Zero-point energy of ⁷⁵As⁸⁰Se from local energies

The ²Π state of ⁷⁵As⁸⁰Se, not rotating and with electron spin ignored, is modelled in cm⁻¹ on the whole line by

H = −1.116 d²/dx² + V, V = 34400y² + 1200y³ + 700y⁴, y = 1 − e⁻ˣ < 1.

Here x = 1.6(r − 2.177) for a bond length r in Å, and the reduced mass 38.669 u gives the kinetic coefficient K = 1.116. V was fitted to CCSD(T)/def2-TZVPP energies from 1.96 to 2.45 Å (rms error 4 cm⁻¹ about its unrounded minimum) and made to keep a single well outside that range; the rounded numbers define H.

Enclose the lowest eigenvalue E₀, and test the spectroscopic formulas for ⁷⁵As⁸⁰Se against it. All claims are about this model, not about experiment.

Bounds, including any figure marked "at least", are rounded outwards (lower ones down, upper ones up). Slacks and percentages come from the printed numbers.

Expanding, V = 34400(x² − 0.9651x³ + 0.5514x⁴ + …). Perturbation theory then gives levels Y₀₀ + ωₑ(v + ½) − ωₑxₑ(v + ½)², with ωₑ = 2√(1.116·34400) = 391.8693660, ωₑxₑ = 1.0260870 and Dunham's constant Y₀₀ = 0.0033526.

A Morse curve D(y − η)² has levels (2v + 1)√(KD)(1 − η) − K(v + ½)². With D = 33885.7 and η = 0, V minus that curve is about 514.3y² + 1200y³ + 700y⁴, which is at least 0 (lowest at y = 0.000). So

E₀ ≥ √(1.116·33885.7) − 1.116/4 ≥ 194.18.

For A = d/dx + W(y), H = K A†A + U with U = V − KW² + K(1 − y)dW/dy, so E₀ ≥ min U. A linear W repeats the Morse comparison. A term wy² in W would cancel the 1200y³ at w ≈ 3.06, and keeps U bounded below for |w| < √(700/1.116) = 25.0. Take

W = −0.48256 + 175.57y + 3.06y²,
U ≈ 195.6762 − 0.004332y − 4.039y² + 0.8709y³ + 689.6y⁴.

U has minima 195.6704 at y = −0.054 and 195.6702 at y = 0.054, so E₀ ≥ 195.670. That removes 99% of the Morse bound's slack. It is still 0.011 under the best upper bound below, 195.6814866. In an uncertified grid solution the discarded K⟨A†A⟩ accounts for under 10⁻⁵ cm⁻¹, and the rest is the mean of U above the bound.

From above, take φ = exp(−175.13x − 175.6e⁻ˣ). Integrating by parts, 351.2⟨yⁿ⁺¹⟩ = (0.94 − n)⟨yⁿ⟩ + n⟨yⁿ⁻¹⟩, so ⟨y⟩ = 0.002677, ⟨y²⟩ = 0.0028469231, ⟨y³⟩ = 6.650×10⁻⁶ and ⟨y⁴⟩ = 2.4280×10⁻⁵. The kinetic energy is 1.116·175.13/2, and

E₀ ≤ ⟨H⟩ ≈ 97.722540 + 97.934156 + 0.007980 + 0.016996, at most 195.68168.

The local energy Hφ/φ ≈ 195.723 − 11.76y − 12.26y² + 1200y³ + 700y⁴ has variance σ² = 0.20373. Also V ≥ 33900(y + 0.0002)² − 1, which puts E₁ above 580.1. Temple's inequality, E₀ ≥ ⟨H⟩ − σ²/(E₁ − ⟨H⟩), then lowers ⟨H⟩ by 0.20373/(580.1 − 195.68168) ≈ 0.000530, to E₀ ≥ 195.68114.

Now multiply φ by a polynomial F(y). Any positive ψ gives Barta's bound E₀ ≥ min Hψ/ψ, which is the factorization with W = −ψ′/ψ; a linear program chooses F for it. Temple's bound uses the F of lowest energy (Ritz's). Each slack is the distance below 195.6814866, relative to the anharmonic shift |E₀ − ωₑ/2| = 0.253.

degree ≤ | Barta | slack | Temple | slack | Ritz (upper) | time
0 | −447.09 | 254000% | 195.68114 | 0.14% | 195.68168 | 200 ms
2 | 194.62 | 420% | 195.68115 | 0.13% | 195.68166 | 400 ms
4 | 195.650 | 12% | 195.6814864 | 7.9×10⁻⁵% | 195.6814867 | 500 ms
6 | 195.68069 | 0.31% | 195.6814865 | 4.0×10⁻⁵% | 195.6814866 | 800 ms
8 | 195.6814794 | 0.0028% | 195.6814865 | 4.0×10⁻⁵% | 195.6814866 | 1.4 s

Barta's certificate for degree ≤ 6 is F = 1 + 0.0126202y + 0.019355y² − 1.0049y³ − 1.214y⁴ − 0.868y⁵ + 2.06y⁶. Its local energy dips to 195.680693 at y = −0.103, 195.680700 at y = −0.007, 195.680700 at y = 0.083 and 2072 at y = 1.000, while φ has an rms width of 0.053 in y. Sturm's theorem shows that neither F nor (H − 195.68069)(Fφ)/φ has a root with y ≤ 1.

Barta's bound passes Temple's for φ alone at degree 8. For ⁷⁵As⁸⁰Se the best enclosure is 195.6814865 ≤ E₀ ≤ 195.6814866 cm⁻¹. Hence ωₑ/2 = 195.935 is too high by at least 0.25, ωₑ/2 − ωₑxₑ/4 = 195.67816 is too low by at least 0.0033 and ωₑ/2 − ωₑxₑ/4 + Y₀₀ = 195.6815139 is too high by at least 2.7×10⁻⁵.

Gaps and ratios use the printed bounds unless stated. Intermediate decimals and uncertified values are each rounded from full precision. The final lower bound is the table's at degree 6, and the worked certificates are lower rungs.